Dicke model of 50 + 50 + 5 qubits

Qubits with Pauli matrices X, Y, Z form groups of N = 50, 50 and 5, and Σₛ sums over group s. They couple to an untruncated mode through q = a + a† and yₛ = ΣₛXᵢ/√Nₛ. In units of a's quantum,
H = a†a + 0.25Σ₁Zᵢ + 0.5Σ₂Zᵢ + 2Σ₃Zᵢ + 0.4qy₁ + 0.6qy₂ + 0.3qy₃.
Enclose the ground energy E over all spin sectors, and ⟨q²⟩.

Bounds are rounded outwards (lower ones down, upper ones up), and product states' energies are rounded up. Gaps come from the printed numbers.

With |A|² = A†A, a†a = |a − a†|²/4 + q²/4 − 1/2, so the commuting coordinates x = (q, y₁, y₂, y₃) have the potential xᵀKx/4, with K = [1, 0.8, 1.2, 0.6; 0.8, 0, 0, 0; 1.2, 0, 0, 0; 0.6, 0, 0, 0]. The qubits' splittings are Δ = 0.5, 1, 4. If each group were an oscillator (Holstein–Primakoff), the squared frequencies would be the eigenvalues of diag(1, 0.5, 1, 4)(K + diag(0, 0.5, 1, 4)), so z⁴ − 18.25z³ + 34.3z² + 6.39z − 7.24 = 0 and z ≈ −0.488, 0.413, 2.23, 16.1. A negative root means that ⟨X⟩ = 0 is unstable at large N, so there is no estimate. A product state with ⟨X⟩ = 0.955, 0.923, 0.689, and each mode in its best Gaussian state, gives E ≤ −70.6916. Ritz's method on 3822 permutation-symmetric states about it gives E ≤ −70.7205, a gain of C ≈ 0.0289.

From below, subtract |A|²/4 for one operator A on each mode and each qubit, as if the ground state were a Gaussian in x.
For a: A = (a − a†) + 0.943q + 0.9643y₁ + 1.0105y₂ + 0.1571y₃. Its commutator leaves (0.943 − 1)/2 = −0.0285.
For a qubit of group 1: A = −icY + 1.2953(X − y₁/√50) + (0.1149q + 0.5575y₁ − 0.3239y₂ − 0.0064y₃)/√50. Its own X has the weight 1.2953 + (0.5575 − 1.2953)/50 = 1.280544, so c = 0.5/1.280544 ≈ 0.39046 makes the commutator supply 0.25Z. In the sum over the group, Σ(X − y/√N)² = N − y² and its cross terms cancel, so the group costs 50(c² + 1.2953²)/4 ≤ 22.8783.
For a qubit of group 2: A = −icY + 1.6135(X − y₂/√50) + (0.2441q − 0.6575y₁ + 1.2137y₂ − 0.0123y₃)/√50. Its own X has the weight 1.6135 + (1.2137 − 1.6135)/50 = 1.605504, so c = 1/1.605504 ≈ 0.622857, and the cost is 50(c² + 1.6135²)/4 ≤ 37.3917.
For a qubit of group 3: A = −icY + 2.3496(X − y₃/√5) + (0.1943q − 0.0665y₁ − 0.0622y₂ + 2.3442y₃)/√5. Its own X has the weight 2.3496 + (2.3442 − 2.3496)/5 = 2.34852, so c = 4/2.34852 ≈ 1.7032, and the cost is 5(c² + 2.3496²)/4 ≤ 10.5269.
Let W's rows be the linear forms in x that end each A. What is left of K is
K + diag(0, 1.2953², 1.6135², 2.3496²) − WᵀW = [0.00021169, 0.00002505, 0.0001359, 0.00011443; 0.00002505, 0.00039285, 0.00002055, −0.00012148; 0.0001359, 0.00002055, 0.00042426, −0.00008476; 0.00011443, −0.00012148, −0.00008476, 0.00047386].
That is positive semidefinite, with the nonzero pivots 2.1e-4, 3.9e-4, 3.4e-4, 2.9e-4, so E ≥ −0.0285 − 22.8783 − 37.3917 − 10.5269 = −70.8254.

With more digits, and with parts of W left out:
restriction | lower bound | gap/C | time
no x in the mode's A (adiabatic) | −71.192 | 16 | 20 ms
W diagonal | −72.982 | 78 | 20 ms
no q in the qubits' A | −70.873 | 5.3 | 20 ms
no y in the mode's A | −71.191 | 16 | 20 ms
no restriction | −70.8147 | 3.3 | 20 ms

Re-optimized squares give H + 0.01q² ≥ −68.8952 and H − 0.01q² ≥ −72.9234. Subtracting E ≤ −70.7205 and dividing shows 182.53 ≤ ⟨q²⟩ ≤ 220.29 in the ground state, where a's vacuum has 1.

With one thing changed, and C taken afresh in each row:
change | product state's ⟨X⟩ | its energy | oscillator estimate | E | gap/C
mode–qubit couplings × 0.25 | 0, 0, 0 | −47.5000000 | −47.5201440 | [−47.5201366, −47.5201333] | 1.6e-4
× 0.5 | 0, 0, 0 | −47.50000 | −47.60338 | [−47.60296, −47.60274] | 0.0021
× 0.75 | 0.825, 0.738, 0.397 | −51.586 | unstable | [−51.770, −51.657] | 1.6
× 1.5 | 0.992, 0.985, 0.917 | −139.8387 | unstable | [−139.9061, −139.8471] | 7.0
× 2 | 0.997, 0.995, 0.972 | −242.5682 | unstable | [−242.6159, −242.5766] | 4.7
each N × 4 | 0.955, 0.923, 0.689 | −282.766 | unstable | [−282.890, −282.795] | 3.3
each N × 20 | 0.955, 0.923, 0.689 | −1413.833 | unstable | [−1413.958, −1413.863] | 3.2